Casimir bounds for Cr₁₂Fe as a 13-site fragment of the triangular lattice

Sites 1…6, 8…13 are Cr³⁺ (s = 3/2); site 7 is Fe³⁺ (s = 5/2). H = Σ J Sᵢ·Sⱼ over 18 bonds (model values, cm⁻¹):
J = 20 on 1–3, 1–4, 2–5, 2–6, 3–4, 4–5, 5–6, 8–9, 8–12, 9–10, 9–12, 10–11, 10–13, 11–13
J = 12 on 4–7, 5–7, 7–9, 7–10
Bound E₀, the lowest of its 1.0×10⁸ energies, by splitting H into solvable pieces.

Bounds are rounded outwards (lower ones down, upper ones up). Gaps, the slack and its shares come from the printed numbers.

If H is a sum of pieces, E₀ is at least the sum of their lowest eigenvalues. S(A) sums the spins on the sites A, so S(A)² = Σ s(s+1) + 2Σ Sᵢ·Sⱼ. Two such spins of sizes a and b, coupled to c (written a ⊗ b → c), have S(A)·S(B) = [c(c+1) − a(a+1) − b(b+1)]/2. Images are under the 128 symmetries generated by (2 6), (11 13), (8 11)(9 10)(12 13), (1 2)(3 6)(4 5) and (1 8)(2 11)(3 12)(4 9)(5 10)(6 13).

Minimizing each bond, E₀ ≥ −14×20×(3/2)×(3/2 + 1) − 4×12×(3/2)×(5/2 + 1) = −1302. That would need S₄·S(1,3,5,7) = −3×3.75 − 5.25 = −16.5, below its minimum −12.

A star is a site with some of its neighbours. A linear program shares the couplings among stars:
  10 S₄·S(1,3,5,7) ≥ −10×(3/2)×(7 + 1) = −120; likewise S₅·S(2,4,6,7), S₉·S(7,8,10,12) and S₁₀·S(7,9,11,13)
  2 S₇·S(4,5,9,10) ≥ −2×(5/2)×(6 + 1) = −35
  10 S₁·S(3,4) ≥ −10×(3/2)×(3 + 1) = −60 [8 images]
Pairs in several pieces get their full J: 2×10 = 20 on 1–3, 1–4, 4–5; 10 + 2 = 12 on 4–7 (and pairs equivalent by symmetry). So E₀ ≥ −4×120 − 35 − 8×60 = −995. No weights do better: ⟨Sᵢ·Sⱼ⟩ = −3.75 on 1–3, 2–6, 8–12, 11–13; −2.25 on 1–4, 2–5, 3–4, 5–6, 8–9, 9–12, 10–11, 10–13; −3.125 on 4–5, 9–10; −4.375 on 4–7, 5–7, 7–9, 7–10 obeys all such inequalities at this energy. But it makes S(4,5,7)² = 16.25 + 2×(−3.125 − 2×4.375) = −7.5, below its minimum 0.75.

Adding triangles:
  10 S(1,3,4)² ≥ 10×(1/2)×(3/2) = 7.5; likewise S(2,5,6)², S(8,9,12)² and S(10,11,13)²
  6 S(4,5,7)² ≥ 6×(1/2)×(3/2) = 4.5; likewise S(7,9,10)²
  8 S₄·S₅ ≥ −8×(3/2)×(3/2 + 1) = −30; likewise S₉·S₁₀
Pairs in several pieces get their full J: 12 + 8 = 20 on 4–5 (and pairs equivalent by symmetry). Subtract the squares' s(s+1) terms, 144×3.75 + 12×8.75 = 645. So E₀ ≥ 4×7.5 + 2×4.5 − 2×30 − 645 = −666.

S(A)², S(B)² and S(A)·S(B) commute, so mixed pieces are solvable too, bonded or not:
  −(2/5) S(1,3)·S(4,5,7) + (1/8) S(1,3)² + (1/5) S(4,5,7)² is least at 0 ⊗ 1/2 → 1/2: −(2/5)×0 + (1/8)×0 + (1/5)×(3/4) = 3/20 [4 images]
  (21/20) S₄·S(1,3,5,7) + (1/5) S(1,3,5,7)² is least at 3/2 ⊗ 3 → 3/2: (21/20)×(−6) + (1/5)×12 = −39/10 [4 images]
  (387/40) S(1,3,4)² ≥ (387/40)×(1/2)×(3/2) = 1161/160; likewise S(2,5,6)², S(8,9,12)² and S(10,11,13)²
  (39/4) S₇·S(4,5) + (171/20) S(4,5)² is least at 5/2 ⊗ 1 → 3/2: (39/4)×(−7/2) + (171/20)×2 = −681/40 [2 images]
Pairs in several pieces get their full J: 387/20 + 2/5 + 1/4 = 20 on 1–3; 387/20 + 21/20 − 2/5 = 20 on 1–4; 2/5 − 2/5 = 0 on 1–5, 1–7; 171/10 + 2×21/20 + 2×2/5 = 20 on 4–5; 39/4 + 21/20 + 3×2/5 = 12 on 4–7 (and pairs equivalent by symmetry). Subtract the squares' s(s+1) terms, (1553/10)×(15/4) + (8/5)×(35/4) = 4771/8. So E₀ ≥ 4×3/20 − 4×39/10 + 4×1161/160 − 2×681/40 − 4771/8 = −3082/5.

Any state's mean energy bounds E₀ from above. A collinear state with 2, 4, 8, 10 down frustrates 1–3, 5–6, 5–7, 7–9, 9–12, 11–13 and gives −12×45 + 6×45 = −270. In a coupled state Sᵢ acts as gᵢS(A) (projection theorem), with g = 1 at first. Joining A to B adds the energy K times the product S(A)·S(B), where K = Σ J gᵢgⱼ over the bonds between them:
  S₂ with S₆, 3/2 ⊗ 3/2 → 1: product (2 − 3.75 − 3.75)/2 = −2.75, K = 20, energy −55; g scales by 1/2 and 1/2.
  S₁₁ with S₁₃, 3/2 ⊗ 3/2 → 1: product (2 − 3.75 − 3.75)/2 = −2.75, K = 20, energy −55; g scales by 1/2 and 1/2.
  S(2,6) with S₅, 1 ⊗ 3/2 → 1/2: product (0.75 − 2 − 3.75)/2 = −2.5, K = 2×20×(1/2) = 20, energy −50; g scales by (2 − 2.5)/0.75 = −2/3 and 5/3.
  S(2,5,6) with S₇, 1/2 ⊗ 5/2 → 2: product (6 − 0.75 − 8.75)/2 = −1.75, K = 12×(5/3) = 20, energy −35; g scales by (0.75 − 1.75)/6 = −1/6 and 7/6.
  S₁ with S₃, 3/2 ⊗ 3/2 → 1: product (2 − 3.75 − 3.75)/2 = −2.75, K = 20, energy −55; g scales by 1/2 and 1/2.
  S₈ with S₁₂, 3/2 ⊗ 3/2 → 1: product (2 − 3.75 − 3.75)/2 = −2.75, K = 20, energy −55; g scales by 1/2 and 1/2.
  S(8,12) with S₁₀, 1 ⊗ 3/2 → 5/2: product (8.75 − 2 − 3.75)/2 = 1.5, K = 0, energy 0; g scales by (2 + 1.5)/8.75 = 2/5 and 3/5.
  S(8,10,12) with S(11,13), 5/2 ⊗ 1 → 3/2: product (3.75 − 8.75 − 2)/2 = −3.5, K = 2×20×(1/2)×(3/5) = 12, energy −42; g scales by (8.75 − 3.5)/3.75 = 7/5 and −2/5.
  S(8,10,11,12,13) with S₉, 3/2 ⊗ 3/2 → 1: product (2 − 3.75 − 3.75)/2 = −2.75, K = 2×20×(7/25) + 20×(21/25) = 28, energy −77; g scales by 1/2 and 1/2.
  S(2,5,6,7) with S(8…13), 2 ⊗ 1 → 1: product (2 − 6 − 2)/2 = −3, K = 12×(1/2)×(7/6) + 12×(21/50)×(7/6) = 12.88, energy −38.64; g scales by (6 − 3)/2 = 3/2 and −1/2.
  S(1,3) with S(2,5…13), 1 ⊗ 1 → 2: product (6 − 2 − 2)/2 = 1, K = 0, energy 0; g scales by 1/2 and 1/2.
  S(1,2,3,5…13) with S₄, 2 ⊗ 3/2 → 1/2: product (0.75 − 6 − 3.75)/2 = −4.5, K = 2×20×(1/4) + 20×(−5/24) + 12×(7/8) = 49/3, energy −73.5.
So E₀ ≤ −4×55 − 50 − 35 − 42 − 77 − 38.64 − 73.5 = −536.14, with S = 1/2.

method | certified E₀ | relative gap to −563.35
18 bonds | ≥ −1302.00 | 131%
+ 63 stars | ≥ −995.00 | 77%
+ 6 triangles | ≥ −666.00 | 18%
14 pieces as above | ≥ −616.40 | 9.4%
best mixed pieces found on pairs, ≤ 6 connected sites, stars or bicliques (0.1 s) | ≥ −616.20 | 9.4%
SDP, ⟨O†O⟩ ≥ 0 for O linear in the spins (10 moments, <0.1 s) | ≥ −663.01 | 18%
SDP, O quadratic (179 moments, 0.2 s) | ≥ −581.14 | 3.2%
collinear | ≤ −270.00 | 52%
coupled | ≤ −536.14 | 4.8%
matrix-product state (68 multiplets kept, S = 1/2, 2 s) | ≤ −563.35 | 0

Uncertified ⟨Sᵢ·Sⱼ⟩, averaged over images, in the matrix-product state (coupled state in brackets): −2.75 (−2.75) on 1–3, −1.14 (−1.05) on 1–4, −0.84 (−0.69) on 4–5, −2.66 (−2.52) on 4–7. The last split's slack, −563.35 + 616.4 = 53.05, divides among its pieces by how far their means in that state (from unrounded correlations) exceed their minima:
piece | mean | minimum | share with images
9.75 S₇·S(4,5) + 8.55 S(4,5)² | −2.1 | −17.025 | 56%
9.675 S(1,3,4)² | 11.6 | 1161/160 | 33%
−0.4 S(1,3)·S(4,5,7) + 0.125 S(1,3)² + 0.2 S(4,5,7)² | 1.3 | 0.15 | 9%
1.05 S₄·S(1,3,5,7) + 0.2 S(1,3,5,7)² | −3.57 | −3.9 | 2%